Beyond T2 with three-electron density matrices: trans-diazene (HNNH), (8e, 8o)

The model geometry is planar C2h, with these bond lengths in Å: N1–N2 1.23; N1–H1, N2–H2 1.04. Angle: H1–N1–N2 107°. Dihedral: H1–N1–N2–H2 180°. H is the Coulomb Hamiltonian of 8 electrons in the 8 natural orbitals of a ¹Ag CASSCF/def2-SVP solution, with 4 inner orbitals (2 ag, 2 bu) kept full. This finite model is defined by its integrals in double precision, and its lower bounds say nothing about the continuum.

Orbitals (C2h labels; main atomic weights):
1 (ag): σ(N1–N2); N 2p 83%, N 2s 8%
2 (bu): mixed; N 2p 58%, H 1s 30%
3 (ag): σ(N–H, N–N); N 2p 60%, H 1s 39%
4 (au): π(N1–N2); N 2p 100%
5 (bg): π*(N1–N2); N 2p 99%
6 (ag): σ*(N–H); H 1s 49%, N 2p 36%
7 (bu): σ*(N–H, N–N); N 2s 35%, H 1s 33%
8 (bu): σ*(N–H, N–N); N 2p 61%, H 1s 31%

The determinant Φ with occupations |22220000⟩ lies at −109.9069 hartree. E is H's lowest singlet eigenvalue, in millihartree (mEh) from there, and −E will be called the correlation energy. How much of the gap that the two-electron conditions leave do the four three-electron conditions close, and which of them matter?

Energy bounds are rounded outwards (lower ones down, upper ones up). The gaps and percentages that follow come from the printed numbers, except the last sentence's shares, which are rounded to add up to 100%.

⟨H⟩ is linear in the one- and two-electron density matrices (the moments), so its minimum under conditions that every state obeys is a lower bound, here certified in interval arithmetic. The minimizing moments are called the optimum. With annihilators a, occupations n = a†a and their total N, ⟨B†B⟩ ≥ 0 for any linear combination B of monomials aa (D), a†a† (Q) or a†a (G). For aaa (T1) or a†aa (T2), the three-electron terms cancel in ⟨B†B + BB†⟩ ≥ 0. The moments are spin-invariant, and obey the sum rules ⟨X(N − 8)⟩ = ⟨XS_z⟩ = 0 for X = 1 or a†a.

Full CI (480 ¹Ag functions) gives a state Ψ with the leading weights |22220000⟩ 0.926, |22202000⟩ 0.030, |12211010⟩ 0.0053, |21120101⟩ 0.0043, |21120110⟩ 0.0037, |22111001⟩ 0.0036. Ψ proves E ≤ −136.0065 and is numerically exact, so a lower bound's gap to that is its own slack. With two-electron moments alone:
conditions | E ≥ | gap | gap over −E | seconds
DQG | −147.33 | 11.3235 | 8.3% | 0.4
DQG+T1 | −139.39 | 3.3835 | 2.5% | 0.7
DQG+T1+T2 | −136.479 | 0.4725 | 0.35% | 4.2

T1 and T2 each ask only that a sum of two squares be positive. With three-electron moments as further unknowns, each square can be held positive alone: ⟨B†B⟩ ≥ 0 for B of type aaa (D3) and a†a†a† (Q3), which add up to T1, and a†aa (E3) and a†a†a (F3), which add up to T2. The sum rules, now also with X = a†a†aa, tie the 56 electron triples to the 28 pairs. The unknowns grow from 334 to 4,418, and the new conditions are matrices of these sizes, by spatial symmetry.
operators | ag | bg | au | bu
D3, Q3, spin 1/2 | 47 | 37 | 37 | 47
D3, Q3, spin 3/2 | 13 | 15 | 15 | 13
E3, F3, spin 1/2 | 144 | 112 | 112 | 144
E3, F3, spin 3/2 | 60 | 52 | 52 | 60

Each line below adds some of them to DQG+T1+T2. An eigenvalue is the least value of a condition's mean square over B with coefficients of norm 1, and the last column has those below −10⁻⁵ of the conditions left out, at the optimum found. That optimum is uncertified. Its three-electron moments do not enter ⟨H⟩ and need not be unique, so one violated inequality can sometimes be mended at no cost, even where the whole condition cannot.
added | E ≥ | gap over −E | share of the DQG+T1+T2 gap closed | seconds | eigenvalues
D3 and Q3 | −136.479 | 0.35% | 0% | 87 | E3 −0.0046, F3 −0.0048
E3 | −136.1158 | 0.080% | 77% | 76 | Q3 −0.00064, F3 −0.00086
F3 | −136.1287 | 0.090% | 74% | 86 | D3 −0.00059, E3 −0.00092
E3 and F3 | −136.0412 | 0.026% | 93% | 91 | –
all four | −136.0404 | 0.025% | 93% | 118 | –

With D3 and Q3, the optimum violates F3, for example on orbitals 2 [mixed], 4 [π(N1–N2)] and 5 [π*(N1–N2)]. Take B₁ = a†₂↑a†₅↑a₄↓ and B₂ = a†₂↑a†₄↑a₅↓.
rounded mean of | Ψ | optimum
B₁†B₁ = (1−n₂↑)n₄↓(1−n₅↑) = n₄↓ − n₂↑n₄↓ − n₄↓n₅↑ + n₂↑n₄↓n₅↑ | 0.00920 | 0.00932
B₂†B₂ = (1−n₂↑)(1−n₄↑)n₅↓ | 0.00047 | 0.00028
B₁†B₂ = −(1−n₂↑)a†₄↑a†₄↓a₅↓a₅↑ | 0.00197 | 0.00173
In the last column the cross term's size exceeds the Cauchy–Schwarz limit √(0.00932×0.00028) = 0.00162. For B = B₁ − 5B₂, ⟨B†B⟩ = 0.00932 + 25×0.00028 − 10×0.00173 = −0.00098, against 0.00125 in Ψ. T2 lets this pass, because the optimum's ⟨BB†⟩ is about 22, which makes up for it. Imposing this 2×2 block alone gains next to nothing.

With E3, the optimum violates F3, for example on orbitals 1 [σ(N1–N2)], 3 [σ(N–H, N–N)] and 7, 8 [σ*(N–H, N–N)]. Take B₁ = a†₇↑a†₈↑a₃↓ and B₂ = a†₁↑a†₃↑a₃↓.
rounded mean of | Ψ | optimum
B₁†B₁ = n₃↓(1−n₇↑)(1−n₈↑) = n₃↓ − n₃↓n₇↑ − n₃↓n₈↑ + n₃↓n₇↑n₈↑ | 0.97010 | 0.97001
B₂†B₂ = (1−n₁↑)(1−n₃↑)n₃↓ | 0.00014 | −0.00001
B₁†B₂ = n₃↓a†₁↑a†₃↑a₈↑a₇↑ | −0.00800 | −0.00794
The last column's −0.00001 for B₂ is already impossible, and the cross term makes it worse. For B = B₁ + 74B₂, ⟨B†B⟩ = 0.97001 − 5476×0.00001 − 148×0.00794 = −0.25987, against 0.55274 in Ψ. T2 lets this pass, because the optimum's ⟨BB†⟩ is about 35, which makes up for it. Imposing this 2×2 block alone gains next to nothing.

With F3, the optimum violates E3, for example on orbitals 1 [σ(N1–N2)], 2 [mixed], 6 [σ*(N–H)] and 8 [σ*(N–H, N–N)]. Take B₁ = a†₈↓a₂↑a₁↑ and B₂ = a†₈↓a₈↑a₆↑.
rounded mean of | Ψ | optimum
B₁†B₁ = n₁↑n₂↑(1−n₈↓) = n₁↑n₂↑ − n₁↑n₂↑n₈↓ | 0.97070 | 0.97060
B₂†B₂ = n₆↑n₈↑(1−n₈↓) | 0.00021 | 0.00008
B₁†B₂ = (1−n₈↓)a†₁↑a†₂↑a₈↑a₆↑ | −0.01088 | −0.01092
In the last column the cross term's size exceeds the Cauchy–Schwarz limit √(0.97060×0.00008) = 0.00881. For B = B₁ + 64B₂, ⟨B†B⟩ = 0.97060 + 4096×0.00008 − 128×0.01092 = −0.09948, against 0.43822 in Ψ. T2 lets this pass, because the optimum's ⟨BB†⟩ is about 23, which makes up for it. Imposing this 2×2 block alone gains next to nothing.

The optima can be compared with Ψ. In this selection, n with no arrow counts both spins, and S is an orbital's spin.
rounded mean of | Ψ | all four | DQG+T1+T2 | DQG
n₁ | 1.978 | 1.978 | 1.978 | 1.974
n₂ | 1.977 | 1.977 | 1.977 | 1.974
n₃ | 1.973 | 1.973 | 1.972 | 1.970
n₄ | 1.920 | 1.920 | 1.920 | 1.910
n₅ | 0.080 | 0.080 | 0.080 | 0.091
n₆, n₇ | 0.025 | 0.025 | 0.025 | 0.027
n₈ | 0.022 | 0.022 | 0.023 | 0.027
a†₅↑a†₅↓a₄↓a₄↑ | −0.174 | −0.174 | −0.174 | −0.184
a†₆↑a†₆↓a₃↓a₃↑ | −0.048 | −0.048 | −0.049 | −0.055
a†₇↑a†₇↓a₁↓a₁↑ | −0.044 | −0.044 | −0.044 | −0.056
S₄·S₅ | −0.009 | −0.009 | −0.008 | −0.008
S₂·S₃ | −0.006 | −0.006 | −0.006 | −0.005

So −136.0404 ≤ E ≤ −136.0065. The three-electron conditions divide the gap by about 0.4725/0.0339 = 14, for 28 times the run time. What is left is the sum of the certificate's squares in Ψ. In the one found, before rounding, F3 holds 49%, E3 holds 48% and the others 3%.